A lower bound from overlapping impurity models for an acyclic C₁₄H₁₆ non-Kekulé diradical in the Hubbard model

The molecule is C₁₄H₁₆, with the SMILES [CH2]C=CC(=CC=C)C=C(C=C)C([CH2])=C. Its 14 carbons, numbered in that order, have one π orbital each, and the 13 bonds are 1–2–…–7, 8–9–10–11, 12–13, 4–8, 9–12 and 12–14. The Hamiltonian is H = −t Σ hᵢⱼ + U Σ nᵢ↑nᵢ↓, where hᵢⱼ = Σσ (c†ᵢσ cⱼσ + h.c.) hops along a bond. Here t = 1 and U = 1.5, so energies are in units of t.

We bound E₀, the lowest energy of this finite lattice model with 14 π electrons, by writing H as small impurity models plus free electrons.

Bounds are rounded outwards (lower ones down, upper ones up, after a tiny safety margin that can shift even round values). Gaps and their percentages come from the printed numbers.

The Hückel levels are ±2.201, ±1.873, ±1.414, ±1.222, ±1, ±0.397 and 0 (twice), so 14 free electrons leave an open shell, with two in the two orbitals at 0. The best determinant found, which breaks spin symmetry with |n↑ − n↓| up to 0.64, gives −11.372 and a matrix-product state of bond dimension 320 gives E₀ ≤ −11.904. The difference, 0.532, serves as the correlation energy.

Let P be the spin-summed density matrix of free electrons at a temperature τ. For τ = 0.3, the best of seven tried for single atoms, the chemical potential is 0.00 and the occupations, each rounded from its full value, are over 1.99 (×2), 1.98, 1.97, 1.93, 1.58, 1.00 (×2), 0.42, 0.07, 0.03, 0.02 and under 0.01 (×2). In P, atom i is tied to just one other orbital, its bath fᵢ ∝ Σ Pᵢⱼcⱼ over j ≠ i. Since 1.5n↑n↓ = 0.75(n − 1)² + 0.75(n − 1), we take from H, for each atom, the two-orbital piece 0.75(nᵢ − 1)² − vΣσ(c†ᵢσfᵢσ + h.c.), with fᵢ normalized. What remains has no interaction, and the lowest energies of all the parts add up to a lower bound, although the fᵢ overlap. A piece's lowest energy is 0.375 − √(0.140625 + 4v²). Below, fᵢ is row i of 100P, rounded and without its smallest entries, for the first of the equivalent atoms; v is tuned; and the slack is the piece's mean in the symmetry-averaged trial state less its bound.

atoms | fᵢ ∝ | v | energy ≥ | slack
1, 7 | 75c₂ − 16c₄ + 6c₉ + 5c₆ − 3c₁₁ | 0.21 | −0.1881 | 0.081
2, 6 | 75c₁ + 59c₃ − 11c₅ − 11c₈ + 5c₇ + 3c₁₀ | 0.62 | −0.9205 | 0.029
3, 5 | 59c₂ + 53c₄ − 12c₉ − 11c₆ + 6c₁₁ + 4c₁₃ + 4c₁₄ | 0.25 | −0.2501 | 0.106
4 | 53c₃ + 53c₅ + 52c₈ − 16c₁ − 16c₇ − 9c₁₀ − 6c₁₂ | 0.46 | −0.6185 | 0.049
8 | 61c₉ + 52c₄ − 20c₁₁ − 13c₁₃ − 13c₁₄ − 11c₂ − 11c₆ | 0.29 | −0.3157 | 0.062
9 | 61c₈ + 49c₁₀ + 40c₁₂ − 12c₃ − 12c₅ + 6c₁ + 6c₇ | 0.34 | −0.4016 | 0.064
10 | 79c₁₁ + 49c₉ − 10c₁₃ − 10c₁₄ − 9c₄ + 3c₂ + 3c₆ | 0.56 | −0.8062 | 0.026
11 | 79c₁₀ − 20c₈ − 10c₁₂ + 6c₃ + 6c₅ − 3c₁ − 3c₇ | 0.26 | −0.2662 | 0.040
12 | 63c₁₃ + 63c₁₄ + 40c₉ − 10c₁₁ − 6c₄ | 1 | −1.6599 | 0.047
13, 14 | 63c₁₂ − 13c₈ − 10c₁₀ + 4c₃ + 4c₅ | 0.16 | −0.1180 | 0.092

The 14 pieces add up to at least −7.0215. H's one-body matrix less theirs has eigenvalues e = ±1.306, ±0.843, ±0.494, ±0.194, ±0.155, ±0.002 and 0 (twice), and the remainder is Σ e(n − 1) over those orbitals. With 14 electrons Σ e(n − 1) is at least −5.988, so E₀ ≥ −5.988 − 7.0215 = −13.0095. The 14 pieces' slacks add up to 0.904, which is 82% of the 1.1055 between this and the upper bound.

With P unrounded, τ sets how far the baths reach. A piece can also be a bond with its baths (orthogonalized to it and each other), any one-body terms and tuned shares of U. Each bound is found and verified in about 0.1 s for atoms and 0.7 s for bonds, and gaps are shares of the correlation energy.

τ | neighbours' share of Σ Pᵢⱼ², i ≠ j | E₀ ≥ from 14 atoms | gap | E₀ ≥ from 13 bonds | gap
0.1 | 89% | −13.245 | 252% | −12.282 | 71%
0.2 | 92% | −13.093 | 223% | −12.281 | 71%
0.3 | 95% | −13.005 | 207% | −12.277 | 70%
0.5 | 97% | −13.063 | 218% | −12.237 | 63%
0.7 | 99% | −13.175 | 239% | −12.234 | 62%
1 | 99.5% | −13.299 | 262% | −12.268 | 68%
2 | >99.9% | −13.446 | 290% | −12.339 | 82%

At τ = 0.7, the 15 connected triples with their baths (up to six orbitals, 26 s) give E₀ ≥ −12.049, a gap of 27%. Without baths, the bounds and gaps are −16.214 (810%) for atoms, −14.680 (522%) for bonds, −13.235 (250%) for triples and −12.453 (103%) for connected sets of four. At best, −12.049 ≤ E₀ ≤ −11.904. At other U, the best of those temperatures give:

U | best determinant | E₀ ≤ | τ | E₀ ≥ from atoms | gap | τ | E₀ ≥ from bonds | gap
1 | −12.941 | −13.195 | 0.2 | −13.937 | 292% | 0.1 | −13.420 | 89%
2 | −9.927 | −10.753 | 0.5 | −12.155 | 170% | 0.7 | −11.160 | 49%
4 | −6.042 | −7.385 | 1 | −9.339 | 145% | 1 | −7.925 | 40%
8 | −3.191 | −4.235 | 2 | −5.918 | 161% | 2 | −4.664 | 41%